Quantum free energy of a uniaxial quartic trap at T = 1/2

With ħ and Boltzmann's constant 1, H = (p_x² + p_y² + p_z²)/2 + V on the whole of space, and V = x² + y² − z² + (1/4)(x² + y² + z²)². Bound F = −T ln Z, where Z = tr e^(−H/T).

Bounds are rounded outwards (lower ones down, upper ones up), and the gaps between them come from the printed numbers, unless stated otherwise.

Expanded, V = (1/4)x⁴ + (1/2)x²y² + (1/2)x²z² + (1/4)y⁴ + (1/2)y²z² + (1/4)z⁴ + x² + y² − z².

Take a Gaussian state centred at 0 with covariances [1/4, 0, 0; 0, 1/4, 0; 0, 0, 3/4] in position and [15/14, 0, 0; 0, 15/14, 0; 0, 0, 9/14] in momentum. By Wick, ⟨x⁴⟩ = 3/16, ⟨x²y²⟩ = 1/16, ⟨x²z²⟩ = 3/16, ⟨y⁴⟩ = 3/16, ⟨y²z²⟩ = 3/16, ⟨z⁴⟩ = 27/16, ⟨x²⟩ = 1/4, ⟨y²⟩ = 1/4 and ⟨z²⟩ = 3/4, so ⟨H⟩ = 39/28 + 3/64 + 1/32 + 3/32 + 3/64 + 3/32 + 27/64 + 1/4 + 1/4 − 3/4 = 841/448. The covariances' product has eigenvalues (n + ½)² = 15/56, 15/56, 27/56, and those Bose occupations give the entropy S = Σ[(n + 1)ln(n + 1) − n ln n] ≈ 0.7078. Any state has ⟨H⟩ − TS ≥ F (Gibbs–Bogoliubov), so F ≤ 1.5234.

Oscillator states |n,m,l⟩ of frequencies 2, 2 and 5/6 have ⟨H⟩ = (3/32)n² + (1/8)nm + (3/10)nl + (3/32)m² + (3/10)ml + (27/50)l² + (289/160)n + (289/160)m + (17/300)l + 124/75, whose lowest values are 1.653, 2.250, 3.553, 3.553, 3.927, 4.450, 4.450. By Peierls's inequality their Boltzmann factors sum to at most Z, so all those with n, m, l ≤ 9 together give F ≤ 1.4969.

From below, V = (13/6)x² + (13/6)y² + (1/6)z² − 49/36 + P with P = (1/4)(x² + y² + z² − 7/3)² ≥ 0. Dropping P lowers every level, and leaves a harmonic well with floor −49/36 and ω² = 1/3, 13/3, 13/3. The floor plus Σ T ln(2 sinh(ω/2T)), about −1.36111 + 0.09940 + 1.03299 + 1.03299, gives F ≥ 0.8042.

Another split, picked for its gap in a larger basis, is V = (13/4)x² + (13/4)y² + (5/4)z² − 81/16 + P with P = (1/4)(x² + y² + z² − 9/2)². Now keep P, and let Π project on the harmonic well's states of few quanta. The levels of ΠHΠ bound F from above. Replacing P by the smaller PΠ(ΠPΠ)⁻¹ΠP (Bazley–Fox) bounds it from below, and changes only finitely many harmonic levels, so the rest sum exactly. Gaps are relative to the estimated mean energy above V's minimum, Δ ≈ 2.82.
quanta | states | F ≥ | F ≤ | gap/Δ | time
1 | 4 | 0.812 | 1.807 | 35% | <0.01 s
2 | 10 | 1.293 | 1.506 | 7.6% | <0.01 s
3 | 20 | 1.378 | 1.417 | 1.4% | 0.01 s
4 | 35 | 1.3873 | 1.3955 | 0.29% | 0.02 s
6 | 84 | 1.3885 | 1.3922 | 0.13% | 0.06 s
8 | 165 | 1.38921 | 1.38946 | 0.0089% | 0.3 s
11 | 364 | 1.389265 | 1.389281 | 0.00057% | 1 s
14 | 680 | 1.3892681 | 1.3892694 | 4.6×10⁻⁵% | 4 s
With 20 states the first levels lie in [1.56, 1.60], [2.09, 2.11], [3.13, 3.52], [3.504, 3.514], [3.50, 3.67], [4.07, 4.55], [4.07, 4.55]. With the first split, 84 states would leave an unrounded gap of 2.0% of Δ.

These are the bounds on F over a range of temperatures, with each simple method's parameters chosen anew.
T | harmonic: F ≥ | 680 states | Gaussian: F ≤ | Peierls: F ≤
1 | −0.023 | [0.685, 0.686] | 0.878 | 0.816
1/2 | 0.804 | [1.389, 1.390] | 1.524 | 1.497
1/4 | 1.017 | [1.541, 1.542] | 1.636 | 1.632
1/8 | 1.070 | [1.569, 1.570] | 1.649 | 1.645